Rydberg blockade on a 10-site patch of the honeycomb lattice, at detuning Δ = 2

10 atoms sit on a triangular grid of spacing 1 (dots are empty):
 1   .   2
   3   4
 5   .   6
   7   8
 9   .  10
A radius of 2.3 blockades 29 pairs. No such pair may be doubly excited. In units of half the Rabi frequency, H = −Σ σˣᵢ − Δk on the allowed configurations, where k counts excited atoms and Δ = 2. Bound the lowest energy E₀.

Bounds, including those on Hψ/ψ, ⟨k⟩ and the cliques' levels, are rounded outwards (lower ones down, upper ones up). Widths come from the printed bounds.

Keeping the blockade only inside the cliques {1,2}, {3…8}, {9,10} enlarges the space, which can only lower the energy. Each clique is then a superatom whose drive grows as √size, with lowest level −(2 + √(4 + 4×6))/2 > −3.646 and −(2 + √(4 + 4×2))/2 > −2.733, so E₀ ≥ −3.646 − 2×2.733 = −9.112.

Off-diagonal elements are ≤ 0, so E₀ ≥ min Hψ/ψ for any ψ > 0 (Barta). The N(k) configurations with k excitations leave at most F(k) atoms free to be excited. Take ψ = 0.92ᵏ. Then Hψ/ψ (last column) is lowest for an excited set that leaves the most free:
k | N | such a set | its free atoms | F | −k/0.92 − 2k − 0.92F ≥
0 | 1 | {} | {1…10} | 10 | −9.2
1 | 10 | {1} | {6…10} | 5 | −7.69
2 | 16 | {1,6} | {9} | 1 | −7.1
3 | 2 | {1,6,9} | {} | 0 | −9.27
So this ψ gives E₀ ≥ −9.27. From above, ψ = 1.2ᵏ weights the rows by N×1.44ᵏ ≈ 1, 14.4, 33.2, 5.97. The unrounded weights give ⟨k⟩ ≥ 1.8088, so E₀ ≤ −(2 + 2/1.2)⟨k⟩ ≤ −6.63.

Now let ψ be any function of k. Barta gives E₀ ≥ −7.84 if every ratio r(k) = ψ(k+1)/ψ(k) has F(k)r(k) ≤ 7.84 − 2k − k/r(k−1). Rounding each down:
  r(0) = 7.84/10 → 0.784
  r(1) = (7.84 − 2 − 1/0.784)/5 → 0.912
  r(2) = (7.84 − 4 − 2/0.912)/1 → 1.647
and finally 7.84 − 6 − 3/1.647 ≈ 0.019 ≥ 0. This is a tridiagonal eigenproblem with squared off-diagonals (k+1)F(k) = 10, 10, 3. Rayleigh's upper bound replaces F(k) by its mean (k+1)N(k+1)/N(k), giving 10, 2²×16/10 ≈ 6.40, 3²×2/16 ≈ 1.13.

Or each excited atom brings its own factor:
atoms | neighbours | factor | true occupation ≈
1, 2, 9, 10 | 1: {2,3,4,5} | 1.24 | 0.39
3, 4, 7, 8 | 3: {1,2,4…8} | 0.27 | 0.01
5, 6 | 5: {1,3,4,6,7,8,9} | 1.2 | 0.36
Of the 29 configurations, none is worse than the first of these three:
  {1,7} excited, none free: −4 − 1/1.24 − 1/0.27 ≥ −8.511
  {1,6,9} excited, none free: −6 − 2/1.24 − 1/1.2 ≥ −8.447
  none excited, all free: −4×1.24 − 4×0.27 − 2×1.2 ≥ −8.440
So E₀ ≥ −8.511, against −9.27 with one factor.

Barta's and Rayleigh's bounds, each optimized separately, with parameters counted after symmetry and widths relative to the 1.37311 that driving provably gains below −6:
  ψ(k), from the two tridiagonal eigenvalues (3 parameters): [−7.8324, −6.9700], 63%
  a factor per excited atom (3 parameters): [−8.4493, −7.1717], 93%
  × a function of k (5 parameters): [−7.5395, −7.2539], 21%
  × a factor per free atom (8 parameters): [−7.373111, −7.373110], <0.001%
  eigenvector (all 29 configurations): [−7.373111, −7.373110]

Eigenvectors also give E₀ ≥ −6.8097 at Δ = 1.75 and −7.9768 at 2.25. By concavity in Δ, the ground state's ⟨k⟩ lies between 4(7.37311 − 6.8097) = 2.25364 and 4(7.9768 − 7.37311) = 2.41476. So a measurement finds one of the 2 maximum independent sets with probability ≥ ⟨k⟩ − 2 ≥ 0.25364 (numerically 0.50).